Weighted clusters for the spin-1/2 ring-exchange model on a four-coordinated cubic net, J = (1, 1), K = −0.2

Spins 1/2 sit on an infinite four-coordinated cubic net. Its 3D cell has twelve sites (A1 to A12), and A9(1,0,1) is A9 shifted by (1,0,1) cells. Each cell's 24 bonds form two symmetry classes:
class 1, J₁ = 1: A1–A2, A1–A7, A2–A4, A3–A10, A3–A12, A4–A7, A5–A6, A5–A8, A6–A9, A8–A9, A10–A11, A11–A12 (making squares)
class 2, J₂ = 1: A1–A3, A1–A9(1,0,1), A2–A5, A2–A12, A3–A9(0,0,1), A4–A6, A4–A10(1,1,0), A5–A12(0,1,0), A6–A10(0,0,−1), A7–A8(1,0,1), A7–A11(1,1,0), A8–A11(0,1,0) (making chains)
H = Σ J Sᵢ·Sⱼ + K Σ R counts each bond once, with K = −0.2 and ħ = 1. Each cell has a term R on the rings A1–A2–A12–A3, A1–A7–A8(1,0,1)–A9(1,0,1), A2–A4–A6–A5, A3–A9(0,0,1)–A6(0,0,1)–A10, A4–A7–A11(1,1,0)–A10(1,1,0) and A5–A8–A11(0,1,0)–A12(0,1,0). It is the cyclic permutation of the four spins plus its inverse. Bound the ground-state energy per site, e.

Bounds are rounded outwards (lower ones down, upper ones up). Unless stated otherwise, gaps and percentages come from the printed numbers.

Let c₁, c₂ be the means of ⟨S·S⟩ over each class and r that of ⟨R⟩ over the rings. Then e = c₁ + c₂ − 0.1 r. One bond has S·S = −3/4, 1/4 at total spin 0, 1, with levels −0.75, 0.25. R lies between −2 and 2. Term by term, e ≥ −2 × 0.75 − (1/2) × 0.4 = −1.7000.

Any state bounds e from above. These repeat a unit along the given cell vectors, perhaps with commuting or disjoint gates on top, so that interval arithmetic can evaluate them on the infinite lattice.
optimized unit | repeated by | e ≤
24 unentangled spins | (1,1,2) (1,0,0) (0,1,0) | −0.4182
one 12-site cluster | (1,0,0) (0,1,0) (0,0,1) | −0.5938
one 16-site and one 8-site cluster joined by six 4-site gates | (1,1,2) (1,0,0) (0,1,0) | −0.6395

For Anderson's cluster bound, spread one cell's total couplings, 12 for c₁, 12 for c₂ and −1.2 for r, over the matching terms in a cluster, to make an operator W. Averaged over its symmetry copies, ⟨W⟩ = 12e in the ground state, so e ≥ λ/12 for its lowest eigenvalue λ. The weights can be tuned, and other terms added with weights that cancel over equivalent places, since neither changes that average. These are six of 44 clusters tried with tuned weights, each the best trade-off of bound and simplicity in its size range, except V, picked as a weaker contrast:
I, a class-1 bond with four of its six neighbours: A1, A2, A4, A7, A3, A12
II, A1 with its four neighbours and two further sites: A1, A2, A7, A3, A9(1,0,1), A12, A8(1,0,1)
III, A1 with its four neighbours and six further sites: A1, A2, A7, A3, A9(1,0,1), A12, A8(1,0,1), A10, A6(1,0,1), A3(1,0,0), A9(0,0,1)
IV, a class-1 square with its eight neighbours: A1, A2, A4, A7, A3, A5, A6, A12, A8(1,0,1), A9(1,0,1), A10(1,1,0), A11(1,1,0)
V, a 9-site ring with three of its 15 neighbours: A1, A2, A5, A12(0,1,0), A11(0,1,0), A7(−1,0,0), A8(0,0,1), A9(0,0,1), A3, A8, A12, A1(−1,0,0)
VI, A1 with its four neighbours and nine further sites: A1, A2, A7, A4, A3, A9(1,0,1), A12, A8(1,0,1), A10, A6(1,0,1), A5, A11(1,1,0), A6, A10(1,1,0)

The table has certified lower bounds on e, with the number of free weights in brackets. The gap is from a row's best bound to the best trial state's energy, relative to 0.6145, that state's depth below the infinite-temperature energy −0.025.
cluster | sites | bonds by class | equal weights | tuned weights | added pair terms | added four-site terms | gap | seconds
I | 6 | 5+2 | −1.1315 | −1.0059 (3) | none free | −1.0054 (4) | 60% | <0.1
II | 7 | 4+4 | −0.9532 | −0.8034 (2) | −0.7884 (3) | none free | 24% | <0.1
III | 11 | 6+6 | −0.8534 | −0.7846 (4) | −0.7704 (13) | −0.7677 (109) | 21% | 26
IV | 12 | 8+8 | −0.8933 | −0.7740 (1) | none free | none free | 22% | 0.3
V | 12 | 6+9 | −1.0628 | −1.0026 (1) | −0.9980 (2) | none free | 58% | 0.4
VI | 14 | 10+8 | −0.8415 | −0.7675 (8) | −0.7609 (30) | not run | 20% | 3
On VI, tuned weights close 37% of the gap from −0.8415 and added pair terms 3.3%. The 11 sites of III beat the 12 of V by 0.2303.

Number the sites of VI from 1 to 14. Each row's terms share its weight evenly.
for | terms | equal weight | mean in a ground state of that W | tuned weight
c₁ | 1–2, 1–3 | 2.4 | −0.294 | 7
c₁ | 2–4, 3–4 | 2.4 | −0.297 | 5.2
c₁ | 5–7, 6–8 | 2.4 | −0.439 | −0.3
c₁ | 5–9, 6–10 | 2.4 | −0.384 | 0.7
c₁ | 11–13, 12–14 | 2.4 | −0.554 | −0.6
c₂ | 1–5, 1–6 | 3 | −0.344 | 4.3
c₂ | 2–7, 3–8 | 3 | −0.378 | 2.8
c₂ | 2–11, 3–12 | 3 | −0.367 | 2.8
c₂ | 4–13, 4–14 | 3 | −0.366 | 2.1
r | 1–2–7–5, 1–3–8–6 | −0.6 | 0.795 | −0.6
r | 2–4–13–11, 4–3–12–14 | −0.6 | 0.892 | −0.6
Equal weights let c₁ be −0.554 on 11–13 but −0.294 on the equivalent 1–2. Tuning gives these two terms the weights −0.30 and 3.5, and both means become −0.340 in a mixture of the tuned W's lowest states. For total Sᶻ = 0, 1, 2, 3, 4, W's lowest levels are −9.2107, −9.2107, −9.0531, −8.5676, −7.5671, and no other sector goes below the least of them. With these rounded weights, interval Cholesky factorization proves W ≥ −9.2108, so e ≥ −0.7676. The table's −0.7675 comes from a separate certificate, with the weights tuned to seven decimals.

That optimum still tells apart operators that the lattice makes equivalent. Added terms equalize the sets (a), (b) and (c) in turn, each the best of up to four tried, using ten of the 22 further free weights.
set | added terms | mean just before its turn | weight
(a) | S·S on 1–9, 1–10 | 0.158 | −1.65
(a) | S·S on 1–11, 1–12 | 0.188 | 0.22
(a) | S·S on 2–6, 3–5 | 0.189 | 0.02
(a) | S·S on 2–14, 3–13 | 0.200 | 0.86
(a) | S·S on 4–7, 4–8 | 0.200 | 0.55
(b) | S·S on 1–4 | 0.180 | −0.61
(b) | S·S on 2–3 | 0.176 | −0.37
(b) | S·S on 7–9, 8–10 | 0.223 | 0.98
(c) | S·S on 1–13, 1–14 | −0.171 | −0.29
(c) | S·S on 2–8, 3–7 | −0.166 | 0.09
(c) | S·S on 2–9, 3–10 | −0.150 | 0.56
(c) | S·S on 2–12, 3–11 | −0.167 | 0
(c) | S·S on 4–5, 4–6 | −0.170 | −0.36
The eleven earlier weights are now 7.01, 5.46, −0.3, 0.34, −0.51, 3.59, 3.11, 3.35, 1.95, −0.7, −0.5. With this rounding, W ≥ −9.1377, so e ≥ −0.7615, a gain of 0.0061. With unrounded weights, the three steps bring 51%, 40% and 9% of the gain. The table's −0.7609 comes from a separate certificate, with all 30 free weights tuned to seven decimals.

The best lower bound is the table's entry for VI with added pair terms, whose certificate isn't printed. So −0.7609 ≤ e ≤ −0.6395, which is 0.2213 to 0.3427 below the unentangled state's −0.4182. Diagonalizing 12 sites with periods (1,0,0) (0,1,0) (0,0,1) gives an uncertified −0.6274, which the upper bound rules out for the infinite lattice.
uncertified mean | optimum of cluster VI | best trial state | difference × coefficient in e
c₁ | −0.3396 | −0.3625 | −0.0229
c₂ | −0.3554 | −0.2337 | 0.1217
r | 0.6582 | 0.4343 | 0.0224
The last column adds up to 0.1212, which differs from cluster VI's gap of 0.1214 owing to rounding.

Retuning cluster IV, without added terms, at other values of K gives these bounds, beside its uncertified means:
K | e ≥ | c₁ | c₂ | r
−0.8 | −1.0610 | −0.30 | −0.29 | 1.18
−0.6 | −0.9483 | −0.31 | −0.32 | 1.07
−0.4 | −0.8502 | −0.33 | −0.34 | 0.88
0 | −0.7237 | −0.35 | −0.37 | 0.38
0.2 | −0.6993 | −0.34 | −0.37 | 0.09
0.6 | −0.8602 | −0.25 | −0.24 | −1.24
Used as a trial state at another K, the original ground state has energy e + (0.5 r)(K + 0.2), which can't be below that row's bound. Since e ≤ −0.6395, K = 0.2 gives r ≥ (−0.6993 + 0.6395)/0.2 ≥ −0.299 and K = −0.8 gives r ≤ (−1.0610 + 0.6395)/(−0.3) ≤ 1.405.